A Delsarte–Yudin test of the axes through a cyclic code of length 30 and dimension 8 over GF(2) as a ground state of 1/(r² + 2) on ℝP²⁹

N = 256 undirected axes in ℝ³⁰ act as classical particles. Two at an angle θ have the distance r = sin θ. The energy E sums 1/(r² + 2) over all 32640 pairs, and E₀ is its minimum. The candidate is the axes through the sequences of length 30 over GF(2) that obey the linear recurrence with characteristic polynomial z⁸ + z⁷ + z⁴ + z + 1, with each symbol replaced by ±1 and the whole vector normalized.

Bounds are rounded outwards (lower ones down, upper ones up). Unlike other decimals, differences from a bound (also as percentages) use its printed value, and shares of the slack are rounded so that they add up.

Words that differ in w places have the inner product 1 − (1/15)w. The code is linear, and listing it gives each word's partners as 6 at w = 10, 55 at w = 12, 60 at w = 14, 90 at w = 16, 30 at w = 18, 9 at w = 20, 5 at w = 24. For axes these inner products are squared.

With t = cos²θ, a pair has f(t) = 1/(3 − t). The zonal polynomials of ℝP²⁹ are P₁ = (30t − 1)/29, P₂ = (1088t² − 192t + 3)/899, P₃ = (15504t³ − 6120t² + 510t − 5)/9889, … Decimals are calculated from unrounded values, and then rounded.
t | partners n | f | P₁ | P₂ | P₃
1/225 | 150 | 225/674 | −13/435 | 0.0024117 | −0.00028849
1/25 | 85 | 25/74 | 1/145 | −1837/561875 | 0.00066743
1/9 | 15 | 9/26 | 7/87 | −397/72819 | −637/2403027
9/25 | 5 | 25/66 | 49/145 | 46803/561875 | 0.011002
So E/N = ½ Σ n f = 42.93832. The candidate's structure factors S_k = 1 + Σ n P_k are S₁ = 0, S₂ = 1.4186, S₃ = 1.0645, so it's a 1-design. Any configuration's S_k are sums of squares, and for h = Σ c_k P_k,
2E/N = 256c₀ − h(1) + Σ n (f − h) + Σ_(k≥1) c_k S_k.
A bound needs h ≤ f and c₁, c₂, … ≥ 0.

Interpolating f at its own 1/225, 1/225, 1/25, 1/25, 1/9, 1/9, 9/25, 9/25 gives Newton coefficients 225/674, 50625/454276, 0.03764901, 0.01271926, 0.004402821, 0.001524053, 0.0005772929, 0.0002186716, and h = 0.3371589 + 0.1142039 P₁ + 0.03516372 P₂ + 0.009979097 P₃ + 0.00263858 P₄ + 0.0006533398 P₅ + 0.0001467056 P₆ + (2.344855×10⁻⁵) P₇. It proves E₀/N ≥ 42.9063, and misses the candidate by (c₂S₂ + c₃S₃ + c₄S₄ + c₅S₅ + c₆S₆ + c₇S₇)/2 ≈ 0.0320.

With S₁ = 0 the 255 partners have the mean t = 113/3825, so Jensen's inequality suggests a tangent nearby. At t = 1/30, f = 30/89 and f′ = 900/7921, so the tangent is h = 30/89 + (870/7921) P₁. The slack f − h = (900/7921)(t − 1/30)²/(3 − t) is nonnegative on [0, 1). Hence E₀/N ≥ (256c₀ − h(1))/2 = (256 × 30/89 − 3540/7921)/2, and
42.9226 ≤ E₀/N ≤ 42.9384.

These bounds differ by 0.0158, which is 32% of the 0.0494 saved over random positions. Of the slack, 15.1% comes from t = 1/225, 0.5% from t = 1/25, 11.3% from t = 1/9 and 73.1% from t = 9/25.